The saturation field of the spin-(1, ½) Heisenberg sawtooth chain

Each cell n ∈ ℤ has spins aₙ and bₙ of lengths 1 and ½ (ħ = 1), and

H = H₀ − h Sᶻ_total, with H₀ = Σₙ [aₙ·bₙ + bₙ·aₙ₊₁ + 0.5 aₙ·aₙ₊₁].

Bracket h_sat, the least h at which the polarized state is a ground state.

Upper bounds are rounded up, after adding a tiny safety margin.

The polarized state has ⟨H₀⟩ = 2 × 1/2 + 0.5 × 1 = 1.5 per cell. A magnon (one spin lowered by a step) of momentum k costs an eigenvalue of h + T, where the Hermitian matrix T has

T_aa = −2 + cos k, T_bb = −2, T_ab = 0.5√2 (1 + e^(−ik)).

With u = cos k, det(h + T) = (h − 3)(h + u − 1). The largest root in h is the same at every k (a flat band). Below it a magnon lowers the energy, so h_sat ≥ h₁ = 3.

For each spin let ν = s − Sᶻ and β = S⁺/√(2s). Then, summing the quadratic form over sites, H = const + β†(h + T)β + V, with

V = Σₙ [ν(aₙ)ν(bₙ) + ν(bₙ)ν(aₙ₊₁) + 0.5 ν(aₙ)ν(aₙ₊₁) + (h − 2) ν(aₙ)(ν(aₙ) − 1)/2].

At h = 3, with |A|² = A†A, β†(h + T)β = Σₙ [(1/4) |a⁺ₙ + 2b⁺ₙ + a⁺ₙ₊₁|²]. Every part is nonnegative at h₁, so h_sat = h₁ exactly.

For comparison, H is the sum of the translates of

K = a₁·b₁ + b₁·a₂ + (1/2) a₁·a₂ − h[(1/2) (aᶻ₁ + aᶻ₂) + bᶻ₁],

whose polarized state lies below all its states with 1, 2, 3 and 4 magnons beyond h ≈ 3.00000, 2.500, 1.860 and 1.200 respectively (no larger number needs more than the highest of these), so h_sat ≤ 3.00001.

With coupling g on aₙ·aₙ₊₁, the cluster b₁…b₃ confirms each h₁ as h_sat to 0.00001:

g | h₁ | reached at
−0.5 | 3 | k = 0
0.25 | 3 | k = 0
0.75 | 4 | k = π
1 | 5 | k = π
1.5 | 7 | k = π
2 | 9 | k = π